Certifying the spin gap of a C₂₀H₁₂ hydrocarbon with one square and four hexagons in the Pariser–Parr–Pople model

The molecule is C₂₀H₁₂, with the SMILES C1=CC=C2C=C3C(=CC2=C1)C1=CC2=CC=CC=C2C=C31. Its 20 carbons, numbered in that order, have one π orbital each, and the 24 bonds are 1–2–…–10, 11–12–…–20, 1–10, 4–9, 6–20, 7–11, 11–20 and 13–18. The Hamiltonian is H = −t Σ hᵢⱼ + U Σ nᵢ↑nᵢ↓ + Σ Vᵢⱼ(nᵢ − 1)(nⱼ − 1), where hᵢⱼ = Σσ (c†ᵢσ cⱼσ + h.c.) hops along a bond. Here t = 2.4 eV and U = 11.26 eV. The geometry is idealized as flat, with bonds of 1.4 Å and regular rings. The last sum has each pair of atoms once. At r Å apart, Vᵢⱼ is Ohno's form U/√(1 + (Ur/14.4)²) rounded to 0.01 eV, which at the shortest distances gives 7.59 eV at 1.40 Å, 6.11 eV at 1.98 Å and 5.25 eV at 2.425 Å.

For 20 π electrons in this finite lattice model, E(M) is the lowest energy with Sᶻ = M, that is, with total spin at least M. Is the ground state a singlet, and by what margin?

Bounds are rounded outwards (lower ones down, upper ones up). Gaps and ratios come from the rounded numbers.

The Hückel levels are ±6.231, ±5.393, ±4.800, ±3.394 (twice), ±3.031, ±2.838, ±1.925, ±1.332 and ±1.238 eV, so 20 free electrons close a shell below a gap of 2.476 eV. Atoms 1, 3, 5, 7, 9, 12, 14, 16, 18 and 20 form one sublattice, against 10 in the other, so Ovchinnikov's rule suggests S = 0.

Free electrons have −67.15 eV at M = 0 and −64.68 eV at M = 1. With the interaction, matrix-product states of bond dimension 200 give E(0) ≤ −49.214 eV and E(1) ≤ −47.014 eV.

The trial states suggest Δ = E(1) − E(0) ≈ 2.200 eV, but a positive lower bound on Δ needs a lower bound on E(1) above −49.214 eV. We minimize ⟨H⟩ over moments for which ⟨A†B⟩ is a positive semidefinite matrix, and verify the dual solution in interval arithmetic. The sector enters as ⟨A†Z⟩ = 0 for Z = Σnᵢ − 20 and, for M = 1, the total Sᶻ − 1. Moments are averaged over particle–hole conjugation and the four permutations of the atoms that preserve H. Rung 0 draws A and B from 1, cᵢσ, nᵢ, nᵢ↑nᵢ↓, cᵢ↑cᵢ↓ and the spins Sᵢ, and each later rung adds a family, all together with adjoints, spin-rotated images and i ↔ j.

rung | added | moments | seconds | E(0) ≥ | E(1) ≥ | Δ ≥ | Δ ≤
0 | – | 255 and 435 | 0.4 | −67.152 | −64.677 | −15.463 | 20.138
1 | nᵢ↓cᵢ↑ on the 20 atoms | 330 and 585 | 0.6 | −59.209 | −57.617 | −8.403 | 12.195
2 | c†ᵢσ cⱼσ′ and cᵢσ cⱼσ′ on the 24 bonds | 891 and 1800 | 6.3 | −53.219 | −51.706 | −2.492 | 6.205
3 | Sᶻᵢcⱼ↑ + S⁻ᵢcⱼ↓ on the 24 bonds | 1237 and 2488 | 11 | −52.330 | −50.831 | −1.617 | 5.316
4 | nᵢcⱼ↑ on the 24 bonds | 1823 and 3664 | 56 | −51.210 | −49.911 | −0.697 | 4.196

No rung proves Δ > 0: the last leaves 2.897 eV between the bounds on E(1), which is 1.3 times the expected gap. The differences of each rung's two lower bounds, 1.592, 1.513, 1.499 and 1.299 eV from rung 1 on, are only estimates. At rung 2, a rotation-invariant mixture with only ⟨S²⟩ ≥ 2 has 891 moments and gives E(1) ≥ −53.067 eV, a loss of 1.361 eV.

Some uncertified moments at rung 4, beside the symmetry-averaged trial states', are:

moment | M = 0, optimum | M = 0, trial | M = 1, optimum | M = 1, trial
⟨Sᶻ₁⟩ | 0.000 | 0.000 | 0.037 | 0.026
⟨Sᶻ₃⟩ | 0.000 | 0.000 | 0.057 | 0.049
⟨Sᶻ₄⟩ | 0.000 | 0.000 | 0.024 | 0.012
⟨Sᶻ₅⟩ | 0.000 | 0.000 | 0.082 | 0.102
⟨Sᶻ₆⟩ | 0.000 | 0.000 | 0.050 | 0.060
⟨h₁₂⟩ | 1.158 | 1.152 | 1.186 | 1.202
⟨h₁,₁₀⟩ | 1.355 | 1.400 | 1.262 | 1.283
⟨h₃₄⟩ | 1.091 | 1.067 | 1.090 | 1.083
⟨h₄₅⟩ | 1.037 | 0.971 | 1.053 | 1.000
⟨h₄₉⟩ | 1.017 | 1.083 | 0.953 | 0.982
⟨h₅₆⟩ | 1.348 | 1.441 | 1.203 | 1.162
⟨h₆₇⟩ | 0.915 | 0.936 | 0.867 | 0.816
⟨h₆,₂₀⟩ | 0.676 | 0.514 | 0.784 | 0.764

For the plain Hubbard model on the same graph, in units of t, the first rungs give these lower bounds on Δ.

model | E(0) ≤ | E(1) ≤ | difference | rung 1 | rung 2 | rung 3
Hubbard, U = 1t | −23.293 | −22.353 | 0.940 | 0.365 | 0.366 | 0.600
Hubbard, U = 2t | −19.267 | −18.485 | 0.782 | −0.440 | −0.432 | 0.149
Hubbard, U = 4t | −13.249 | −12.801 | 0.448 | −1.729 | −1.709 | −0.587